7 repelling beads joined by 7 springs

Classical beads a to g move in a plane. Each of the springs ab, bc, be, cd, ce, cf, cg has the energy r²/2, and each of the 21 pairs of beads adds 1/r, r being their distance. Springs can cross. Enclose the lowest energy E₀.

Bounds are rounded outwards (lower ones down, upper ones up), the best c down, and energies in other dimensions up. Unless stated otherwise, gaps come from the printed bounds.

For any w > 0, 1/r ≥ m(w) − wr²/2 with m = (3/2)w^(1/3), and equality at w = 1/r³. Giving each pair a weight w leaves Σ m(w) plus a quadratic form in the positions, with the matrix Ω = L − L(w), where L is the springs' graph Laplacian and L(w) that of the weights. So Ω ⪰ 0 proves E₀ ≥ Σ m(w).

Equal weights. The degrees are 1, 3, 5, 1, 2, 1, 1, and det(λ − L) = λ(λ − 1)²(λ⁴ − 12λ³ + 45λ² − 58λ + 21). Its lowest nonzero root, 0.59615, must cover the eigenvalue 7w of L(w), so w = 0.08516 (rounded down) and E₀ ≥ 13.85.

Paths. There are 7, 11, 3 pairs at graph distances D = 1, 2, 3. Try w = c/D³. By Cauchy–Schwarz a pair's r² is at most D times the sum of r² along a shortest path, so it loads each spring there by c/D², shared equally among such paths. The loads, divided by c, are
bc: 1 + 4/4 + 3/9 = 2.3333
cd cf cg: 1 + 4/4 + 1/9 = 2.1111
ab: 1 + 2/4 + 3/9 = 1.8333
ce: 1 + 3/4 = 1.75
be: 1 + 1/4 = 1.25
Loads up to 1 keep Ω ⪰ 0, so c ≈ 0.4286. The unrounded c gives m ≈ 1.1309, 0.5655, 0.3770 and E₀ ≥ 15.26. Testing Ω directly allows c = 0.5392, for 16.48.

Free weights. E is convex in the Gram matrix of the beads, so its minimum in 6 dimensions is easy to find, and its unrounded distances give the best w, here rounded down.
pairs | D | r | w | m | r in 2D
ab | 1 | 1.234 | 0.532 | 1.2154 | 1.24
bc | 1 | 1.435 | 0.338 | 1.0449 | 1.49
be | 1 | 1.041 | 0.886 | 1.4407 | 0.99
cd cf cg | 1 | 1.336 | 0.419 | 1.1224 | 1.33–1.36
ce | 1 | 1.186 | 0.599 | 1.2644 | 1.18
ac | 2 | 2.649 | 0.0538 | 0.5663 | 2.72
ae | 2 | 2.137 | 0.102 | 0.7008 | 2.08
bd bf bg | 2 | 2.392 | 0.073 | 0.6269 | 2.00–2.81
de ef eg | 2 | 2.150 | 0.1 | 0.6962 | 1.69–2.48
df dg fg | 2 | 1.986 | 0.127 | 0.7540 | 1.59–2.57
ad af ag | 3 | 3.482 | 0.0236 | 0.4303 | 2.93–4.01
Ω has the diagonal 0.241, 1.025, 2.752, 0.13, 0.113, 0.13, 0.13, and exact elimination finds only the positive pivots 0.241, 0.118, 0.1, 0.003, 0.003, 0.002. So E₀ ≥ 17.12. Weights of 14 digits (<0.01 s) give 17.13, and with the best of 150 descents in 2D,
17.13 ≤ E₀ ≤ 17.39.

Relative to the upper bound, the gap is 20% with equal weights, 12% with paths, 5.2% with the best c and 1.5% with free weights. The relaxed optimum spans 4 dimensions (numerically), with Σx² = 9.74, 1.97, 1.97, 0.919 along its principal axes. The trial has Σx² = 11.3, 3.83. Of the gap, from unrounded values, 0.3% is the quadratic form Ω, and the tangents lose 99.7%, led by the rows of df (49.6%), de (22.5%) and bd (15.7%). The best energies found in 1D (20.17) and in 3D (17.17) obey the same bound.